One proton and three neutrons in the 0f7/2 shell with a delta force: bounds on the lowest I = 3, T = 1 level

One proton and three neutrons occupy one j = 7/2 orbit, a finite basis of 16 states, as in the simplest model of ⁴⁴Sc on a ⁴⁰Ca core. In MeV,
H = −2 n₀ − 1.05 n₁ − 0.48 n₂ − 0.49 n₃ − 0.23 n₄ − 0.47 n₅ − 0.12 n₆ − 0.82 n₇,
where n_J counts the pairs of angular momentum J = 0, …, 7 (isospin 1 for even J, 0 for odd). The pair energies are those of an attractive contact force, scaled and rounded. Bound E, the lowest of the five levels with total spin I = 3 and isospin T = 1.

Bounds are rounded outwards (lower ones down, upper ones up), and the certificate's collected terms down. Gaps and percentages come from the printed numbers.

⟨H⟩ depends only on the mean n_J ≥ 0, so minimizing it under any conditions that every state obeys bounds E from below. There are 4·3/2 = 6 pairs, so E ≥ 6·(−2) = −12. Written as a sum over pairs, T² fixes Y = n₀ + n₂ + n₄ + n₆ at T(T + 1)/2 + 3·4·2/8 = 4. Likewise I² fixes X = 2 n₁ + 6 n₂ + 12 n₃ + 20 n₄ + 30 n₅ + 42 n₆ + 56 n₇ at I(I + 1) + 4·2·j(j + 1) = 12 + 126 = 138. These sum rules give −8.48, at n₀ = 71/21, n₆ = 13/21 and n₇ = 2.

The square of the rank-k multipole operator (k = 2, …, 7) can't be negative. Recoupled into pairs, it is G_k = 4 + 2 Σ R_k(J) n_J ≥ 0, with R_k(J) = −8(−1)^J{7/2 7/2 J; 7/2 7/2 k} (a 6j symbol). The isovector one (k ≥ 1) is G′_k = 12 + 2 (Σ_(J even) − 3 Σ_(J odd)) R_k(J) n_J ≥ 0. The SO(5) quasi-spin Casimir gives n₀ = [(4 − v)(18 − v)/4 + t(t + 1) − 2]/8 at seniority v and reduced isospin t. State counting allows (v, t) = (2, 0) and (4, 1), with n₀ = 3/4 and 0, so n₀ ≤ 3/4.

Of these 14 inequalities the minimum violates five. Each step imposes the violated one that raises the bound most. Only the closest runners-up are named, and bounds come from the unrounded minima.
1. Imposing n₀ ≤ 3/4 gives E ≥ −4.64, at n₀ = 3/4, n₂ = 221/72, n₆ = 13/72 and n₇ = 2. In its place, G₇ (which was −2.8) would give −7.01, G₅ (which was −2.8) would give −7.21 and G₃ (which was −2.6) would give −7.56.
2. G′₁ = 12 − (126 n₀ − 354 n₁ + 102 n₂ − 234 n₃ + 46 n₄ − 18 n₅ − 42 n₆ + 294 n₇)/63 is −3.68 there. Imposing G′₁ ≥ 0 gives E ≥ −4.56, at n₀ = 3/4, n₁ ≈ 0.269, n₂ = 8/3, n₆ = 7/12 and n₇ ≈ 1.73. In its place, G₇ (which was −0.37) would give −4.60.
Now all 14 hold. For a certificate, subtract the conditions with rounded multipliers, collect terms, and give all 6 pairs the lowest coefficient:
H ≥ H − 1.46 (3/4 − n₀) − 0.0226 G′₁ − 0.699 (Y − 4) − 0.00856 (X − 138)
≥ 2.611 − 1.194 n₀ − 1.195 n₁ − 1.194 n₂ − 0.677 n₃ − 1.084 n₄ − 0.734 n₅ − 1.194 n₆ − 1.194 n₇
≥ 2.611 − 6·1.195 ≥ −4.56.
Leaving out one group at a time, the linear program falls to −6.22 without seniority and to −4.60 without the G′_k, and can spare the even-rank G_k or the odd-rank G_k.

Trial states in this sector bound E from above. One of greatest G₂, with n_J ≈ 0.37, 0.41, 1.74, 0.45, 0.83, 0.15, 1.06, 0.99, gives E ≤ −3.41. The best I = 3, T = 1 vector in 33 determinants (20 ms), with n_J ≈ 0.66, 0.35, 0.97, 0.70, 1.19, 0.14, 1.18, 0.81, gives E ≤ −3.64. The best vector's excess of 0.92 MeV over −4.56 comes from the certificate's terms (multiplier times value in the unrounded state), led by 0.518·0.704 for n₃ (40%), 0.0226·9.84 for G′₁ (24%), 0.111·1.19 for n₄ (14%), 1.46·0.0892 for (3/4 − n₀) (14%) and 0.461·0.136 for n₅ (7%). The other 1% is rounding and smaller terms.

For O of the form a†a†a† (T1) or a†a†a (T2), the three-body terms of O†O + OO† ≥ 0 cancel, which leaves 37 matrix conditions on the n_J, of size ≤ 8. Step 2 violates five, above all T2 at rank 7/2 and isospin 1/2. That one implies −61 n₀ + 268 n₁ − 29 n₂ + 153 n₃ + 21 n₄ + 45 n₅ + 56 n₆ − 31 n₇ ≥ 0, where step 2 has −72, and this cut alone gives −4.50. With all 37, a minimum (uncertified) has n_J ≈ 0.75, 0.48, 2.34, 0.00, 0.00, 0.00, 0.91, 1.52.
conditions | E ≥ | gap | time
sum rules | −8.48 | 417% | <1 ms
linear program | −4.56 | 79% | <1 ms
+ T1 | −4.56 | 79% | 20 ms
+ T2 | −4.49 | 73% | 40 ms
Gaps to the upper bound are shares of the 1.16 MeV of binding below −2.48, the mean energy of all T = 1 states. So −4.49 ≤ E ≤ −3.64 MeV, with the lower bound from the T2 row, whose own certificate isn't printed.

For 4 nucleons and I = 3, each isospin has its own value of Y, and so its own two lower bounds and upper bound:
T | levels | linear program | + T1, T2 | E ≤
0 | 2 | −4.11 | −3.91 | −3.01
1 | 5 | −4.56 | −4.49 | −3.64
The best trial state has T = 1, but these figures don't exclude T = 0 as the lowest.